Sums of squares for a spin-½ chain with YXY, XZ, ZX and ZZ terms

Each site n ∈ ℤ has a spin ½, with Pauli matrices Xₙ, Yₙ, Zₙ, and

H = Σₙ [YₙXₙ₊₁Yₙ₊₂ + XₙZₙ₊₁ + ZₙXₙ₊₁ − ZₙZₙ₊₁].

Bound the ground-state energy per site, e, by writing H as a constant plus squares.

Bounds are rounded outwards (lower ones down, upper ones up). Gaps come from the printed numbers.

Term by term, e ≥ −4. Anticommuting terms do better, with a term shared among its translates where that helps: (Y₁X₂Y₃ + X₃Z₄ − Z₃Z₄)² = 3 and (0.5Z₁X₂ + 0.5Z₂X₃)² = 0.5, so e ≥ −√3 − √0.5 ≥ −2.440.

A square A†A has a nonnegative mean, and a Pauli string's lies in [−1, 1]. Write ≃ for equality once summed over translates.
A = 8 − 2iY₁Z₂ − X₃X₄ + 3X₃Z₄ + 4Z₃X₄ − 4Z₃Z₄ + 4Y₁X₂Y₃ − 2iX₂Y₃Z₄ has A†A = 130 + 16X₂X₃ + 12X₂Z₃ − 16Y₂Y₃ − 16X₃X₄ + 48X₃Z₄ + 16Y₃Y₄ + 64Z₃X₄ − 64Z₃Z₄ + 64Y₁X₂Y₃ ≃ 130 + 60X₁Z₂ + 64Z₁X₂ − 64Z₁Z₂ + 64Y₁X₂Y₃.
The summand of H is then ≃ 0.015625 A†A − 2.03125 + 0.0625 X₁Z₂, so e ≥ −2.03125 − 0.0625 = −2.09375.

A better choice:
B = 2 − 2iY₃ − iY₁X₂ + X₂X₃ + Z₃X₄ − 2Z₃Z₄ + Y₁X₂Y₃ has B†B = 16 + 4X₂X₃ + 4X₂Z₃ − 4X₃X₄ + 8X₃Z₄ + 4Z₃X₄ − 8Z₃Z₄ + 8Y₁X₂Y₃ ≃ 16 + 12X₁Z₂ + 4Z₁X₂ − 8Z₁Z₂ + 8Y₁X₂Y₃.
C = 4 − X₁X₂ + X₁Z₂ + 2Z₁X₂ − 2Z₁Z₂ + X₂X₃ + Z₂X₃ + 2Y₂X₃Y₄ has C†C = 32 − 8X₁X₂ + 8X₁Z₂ + 16Z₁X₂ − 16Z₁Z₂ + 8X₂X₃ + 8Z₂X₃ + 16Y₂X₃Y₄ ≃ 32 + 8X₁Z₂ + 24Z₁X₂ − 16Z₁Z₂ + 16Y₁X₂Y₃.
The summand of H is then ≃ 0.0625 B†B + 0.03125 C†C − 2, so e ≥ −2.

Matrix-product states of bond dimension χ give e ≤ −1.757 (χ = 2), −1.826 (χ = 4) and −1.829 (χ = 8 to 32). From its unrounded means, the best has ⟨B†B⟩ = 1.366 and ⟨C†C⟩ = 2.73. With their weights these contribute 0.085 + 0.085 = 0.170, which up to rounding is its excess over −2. The best product state found has −1.618, which puts the correlation energy at about 0.211. Gaps to −1.829 below are fractions of that.

A semidefinite program finds the best squares built from all strings, of limited length, in a window of sites, with leftover terms of H bounded by their size:

most factors | most sites spanned | window | strings | e ≥ | gap | time
1 | 1 | 4 | 13 | −3.237 | 667% | 0.02 s
1 | 1 | 12 | 37 | −3.237 | 667% | 0.04 s
2 | 2 | 4 | 40 | −1.980 | 72% | 0.04 s
2 | 2 | 10 | 112 | −1.946 | 55% | 0.5 s
2 | 3 | 6 | 100 | −1.926 | 46% | 0.3 s
3 | 3 | 4 | 112 | −1.958 | 61% | 0.2 s
3 | 3 | 6 | 208 | −1.892 | 30% | 4 s
2 | 3 | 10 | 184 | −1.907 | 37% | 3 s

So −1.892 ≤ e ≤ −1.829. The lower bound comes from the row (3, 3, 6), by a separate certificate that is not printed. The row (2, 3, 6) falls from −1.926 to −1.942 when the squares may not use Yₙ anywhere, −1.936 without Xₙ, −1.934 without XₙXₙ₊₁, −1.934 without YₙXₙ₊₁, −1.934 without XₙYₙ₊₁, −1.931 without ZₙZₙ₊₁, −1.930 without ZₙXₙ₊₁ and −1.930 without XₙZₙ₊₁. Other strings, which it uses no more than these, were not tested.

uncertified mean | best row's optimum | trial state
YₙXₙ₊₁Yₙ₊₂ | −0.398 | −0.289
XₙZₙ₊₁ | −0.445 | −0.488
ZₙXₙ₊₁ | −0.445 | −0.488
ZₙZₙ₊₁ | 0.603 | 0.564